Random pinning in a harmonic two-sublattice honeycomb lattice: the zero-point energy

Atoms of mass 1 (A) and 3 (B) on the infinite two-sublattice honeycomb lattice (every bond joins an A to a B) have one displacement x each. An A site (1/2 of all) has 3 neighbours, and a B site has 3 neighbours. A bond costs ½K(x_i − x_j)², with K = 1, and each site has a tether 2x². Independently, with probability 1/5, each tether has its stiffness multiplied by 4.
Bound the quantum ground-state energy per atom, e, with ħ = 1.

Bounds and ranges, including those in percent, are rounded outwards (lower ends down, upper ends up). Gaps and other percentages come from the printed bounds.

Let ξ = 1 or 4 be the factor on a tether's stiffness, so that ξ_k = ⟨ξᵏ⟩ = 1.6, 4, 13.6, 52. With D the force-constant matrix in mass-weighted coordinates, e = ½ tr √D per atom. This is 1.035657 to 1.035658 if every ξ = 1, and 1.717213 to 1.717214 if every ξ = 4. It is jointly concave in the ξ's and, as a trace norm, jointly convex in their square roots. By Jensen's inequality, the uniform crystal with ξ = 1.6 gives e ≤ 1.2042, and that with ξ = 1.44 = ⟨√ξ⟩² gives e ≥ 1.1617. Raising one ξ lowers D^(−1/2), and with it the slope of e in any other, so e is also concave in the probability. Two pure domains thus give e ≥ 4/5 × 1.035657 + 1/5 × 1.717213 ≥ 1.1719.

At most μ₀ = 1 mode per atom can have ω > 0. The moments μ_k = tr Dᵏ per atom are sums over closed walks on the atoms. Staying has the weight (3 + 4ξ)/m on A and (3 + 4ξ)/m on B, and stepping along a bond −K/m. Using one tether j times brings a factor ξ_j:
μ₁ = 2 + (8/3)ξ₁ = 94/15
μ₂ = 6 + (40/3)ξ₁ + (80/9)ξ₂ = 566/9
μ₃ = 20 + 64ξ₁ + (224/3)ξ₂ + (896/27)ξ₃ = 117772/135
μ₄ = 206/3 + 288ξ₁ + (4256/9)ξ₂ + (32/3)ξ₁² + (10496/27)ξ₃ + (10496/81)ξ₄ = 29308586/2025

Now 2e sums ω over the modes, and μ_k sums ω²ᵏ. By Hölder's inequality, e ≤ ½√(μ₀μ₁) ≤ 1.2517 and e ≥ ½√(μ₁³/μ₂) ≥ 0.9890. Polynomials that are nonnegative for ω ≥ 0 and have no odd power beyond ω, summed over the modes, do better:
(ω − 2)²(ω − 4)²(ω² + 12ω + 44) = ω⁶ − 48ω⁴ + 1200ω² − 3456ω + 2816 ≥ 0, so 6912e ≤ 2816μ₀ + 1200μ₁ − 48μ₂ + μ₃, or e ≤ 1.1849.
ω(ω − 3)²(ω − 4)²(61ω³ + 854ω² + 4309ω + 8232) = 61ω⁸ − 3194ω⁶ + 64621ω⁴ − 762480ω² + 1185408ω ≥ 0, so 2370816e ≥ 762480μ₁ − 64621μ₂ + 3194μ₃ − 61μ₄, or e ≥ 1.1041.

Such polynomials with n double roots need the moments up to μ_2n, and the best roots are Gauss nodes. The moments are exact, from an expansion in the fluctuations of ξ with the listed number of terms.
n | μ_2n/μ_(2n−1) | terms | e ≥ | e ≤ | gap/upper bound | seconds from n − 1 to n
2 | 16.6 | 34 | 1.1278 | 1.1849 | 4.8% | 0.001
3 | 18.7 | 100 | 1.17065 | 1.17253 | 0.16% | 0.002
4 | 19.0 | 274 | 1.172262 | 1.172377 | 0.0098% | 0.002
5 | 19.1 | 730 | 1.172319 | 1.172371 | 0.0044% | 0.004
6 | 19.1 | 1900 | 1.172353 | 1.172368 | 0.0013% | 0.007
7 | 19.1 | 4870 | 1.172366 | 1.172367 | 0.000085% | 0.02
In all, 1.172366 ≤ e ≤ 1.172367.

The random mixture lies 0.033% to 0.035% above two pure domains. At other probabilities, with n = 13:
probability | μ₁ | μ₂ | e ≥ | e ≤ | excess over domains
0.1 | 82/15 | 410/9 | 1.104037 | 1.104038 | 0.020% to 0.021%
0.25 | 20/3 | 644/9 | 1.206512 | 1.206513 | 0.038% to 0.039%
0.5 | 26/3 | 1034/9 | 1.377051 | 1.377052 | 0.044% to 0.045%
0.75 | 32/3 | 1424/9 | 1.547283 | 1.547284 | 0.029% to 0.030%
0.9 | 178/15 | 1658/9 | 1.649276 | 1.649277 | 0.013% to 0.014%